A particle in a wavy disc with the harmonic 1

A hard wall follows (1.25ρ cos t, ρ sin t), with ρ = 1 + 0.15 cos t. Bound the lowest eigenvalue λ of the continuum −∇² inside.

Bounds, including those on the sums u and v, are rounded outwards (lower ones down, upper ones up). Percentages come from the printed bounds.

The area is 1.2640625π, so Faber–Krahn gives λ ≥ 4.575. In polar coordinates, these two sums solve −∇²ψ = k²ψ exactly, for k = 2.15 and 2.17:

u = J₀(2.15r) + 0.34 J₁(2.15r) cos θ + 0.34 J₂(2.15r) cos 2θ + 0.07 J₃(2.15r) cos 3θ
v = J₀(2.17r) + 0.35 J₁(2.17r) cos θ + 0.34 J₂(2.17r) cos 2θ + 0.07 J₃(2.17r) cos 3θ

Along the part of the wall that symmetry doesn't repeat, with each term rounded to four decimals and left out if that gives zero:

t | r, θ | u on the wall | v on the wall
0° | 1.438, 0.0° | −0.2892 + 0.1036 + 0.1653 + 0.0227 = 0.0024 | −0.2978 + 0.1027 + 0.1652 + 0.0231 = −0.0068
15° | 1.414, 12.1° | −0.2732 + 0.1078 + 0.1509 + 0.0178 = 0.0033 | −0.2822 + 0.1072 + 0.1509 + 0.0181 = −0.0060
30° | 1.347, 24.8° | −0.2231 + 0.1162 + 0.1065 + 0.0055 = 0.0051 | −0.2331 + 0.1166 + 0.1067 + 0.0056 = −0.0042
45° | 1.252, 38.7° | −0.1388 + 0.1179 + 0.0350 − 0.0077 = 0.0064 | −0.1498 + 0.1193 + 0.0352 − 0.0079 = −0.0032
60° | 1.148, 54.2° | −0.0326 + 0.1004 − 0.0473 − 0.0141 = 0.0064 | −0.0441 + 0.1022 − 0.0477 − 0.0144 = −0.0040
75° | 1.058, 71.5° | 0.0690 + 0.0588 − 0.1111 − 0.0101 = 0.0066 | 0.0575 + 0.0601 − 0.1122 − 0.0104 = −0.0050
90° | 1.000, 90.0° | 0.1383 − 0.1309 = 0.0074 | 0.1271 − 0.1323 = −0.0052
105° | 0.979, 108.5° | 0.1637 − 0.0613 − 0.1020 + 0.0084 = 0.0088 | 0.1526 − 0.0629 − 0.1031 + 0.0086 = −0.0048
120° | 0.988, 125.8° | 0.1530 − 0.1126 − 0.0407 + 0.0100 = 0.0097 | 0.1419 − 0.1154 − 0.0411 + 0.0102 = −0.0044
135° | 1.012, 141.3° | 0.1240 − 0.1485 + 0.0291 + 0.0048 = 0.0094 | 0.1127 − 0.1521 + 0.0294 + 0.0050 = −0.0050
150° | 1.038, 155.2° | 0.0934 − 0.1702 + 0.0884 − 0.0032 = 0.0084 | 0.0820 − 0.1742 + 0.0893 − 0.0032 = −0.0061
165° | 1.056, 167.9° | 0.0717 − 0.1812 + 0.1267 − 0.0099 = 0.0073 | 0.0602 − 0.1853 + 0.1279 − 0.0101 = −0.0073
180° | 1.063, 180.0° | 0.0640 − 0.1845 + 0.1398 − 0.0124 = 0.0069 | 0.0525 − 0.1886 + 0.1411 − 0.0127 = −0.0077

A fine grid with a bound on the second derivative proves u ≥ 0.0023 and v ≤ −0.0032 on the whole wall. As v(0) = 1, a nodal domain of v lies inside, so λ ≤ 2.17² = 4.7089. If u were negative somewhere inside, that nodal domain would have the level 2.15², and so by Faber–Krahn an area of at least 1.251π. For r ≤ 0.15, |Jₘ(x)| ≤ (x/2)ᵐ/m! gives u ≥ J₀(0.3225) − 0.060 > 0. The remaining area 1.2415625π is too small. So u is positive, and by Barta λ ≥ 2.15² = 4.6225. Linear programs for the coefficients, which must leave a margin for the gaps in the grid, give:

highest order | lower | upper | gap/upper | time
0 | 2.79 | 6.04 | 54% | 0.2 s
1 | 3.62 | 5.79 | 37% | 0.3 s
2 | 4.57 | 4.78 | 4.4% | 0.3 s
4 | 4.6721 | 4.6736 | 0.032% | 0.5 s

The best lower bound, 4.6721, beats Faber–Krahn by 2.1%.